Frustrating spins 1/2 on an 11-site fragment of the face-centred cubic lattice

All 11 sites have spin s = 1/2. H = Σ J Sᵢ·Sⱼ over 20 bonds:
J = 4 on 1–2, 3–4, 5–9, 6–9, 7–11, 8–11
J = 1 on 2–5, 2–6, 3–7, 3–8, 5–10, 6–10, 7–10, 8–10
J = x on 5–6, 5–7, 6–8, 7–8, 9–10, 10–11
As x rises from 0, bound the first point x* at which the ground state's total spin changes.

Bounds are rounded outwards (lower ones down, upper ones up), and the intercepts and slopes of the states' lines are rounded up.

Write H = A + xB. For x ≤ 0, Lieb–Mattis applies to the sublattices {1,4…8} and {2,3,9,10,11}, of spins 6×1/2 = 3 and 5×1/2 = 5/2, so S = 1/2. Let E be the lowest energy with S = 1/2, and F that of the other 5 sectors. Certified diagonalization (<0.1 s) gives, at x = 0:
S | multiplets | energy ≥ | slope ⟨B⟩ ≤
1/2 | 132 | −15.547 | 1.121
3/2 | 165 | −13.693 | 0.736
5/2 | 110 | −9.357 | 0.810
7/2 | 44 | −4.996 | 0.784
The 2 sectors left out have energy ≥ 1.452.

Split B into solvable pieces, with S(…) summing spins:
  S(5,8)·S(6,7) ≥ −1×(1 + 1) = −2
  S₁₀·S(9,11) ≥ −(1/2)×(1 + 1) = −1
So B ≥ −2 − 1 = −3. By Weyl, F ≥ −13.693 − 3x while E's state at x = 0 gives E ≤ −15.546 + 1.121x, so x* ≥ 1.853/4.121 ≥ 0.449.

E and F are concave, so they lie above their chords and below their states' lines ⟨A⟩ + x⟨B⟩. The spin holds while one of E's lines is under F's chords, and has changed once one of F's lines is under E's chords.
x = 2: E ≥ −14.783 with line −13.721 − 0.53x, and F ≥ −12.768 (S = 3/2) with line −13.154 + 0.194x.
  [0, 2] is safe: at worst, where two of E's lines meet at 1.825/1.651, −14.306 < −13.182.

So S = 1/2 for every x up to 2, and x* is larger, if it exists. Classical spins start to cant near 0.396. Further diagonalization finds a ground state with S = 1/2 at x = 3, 5 and 10.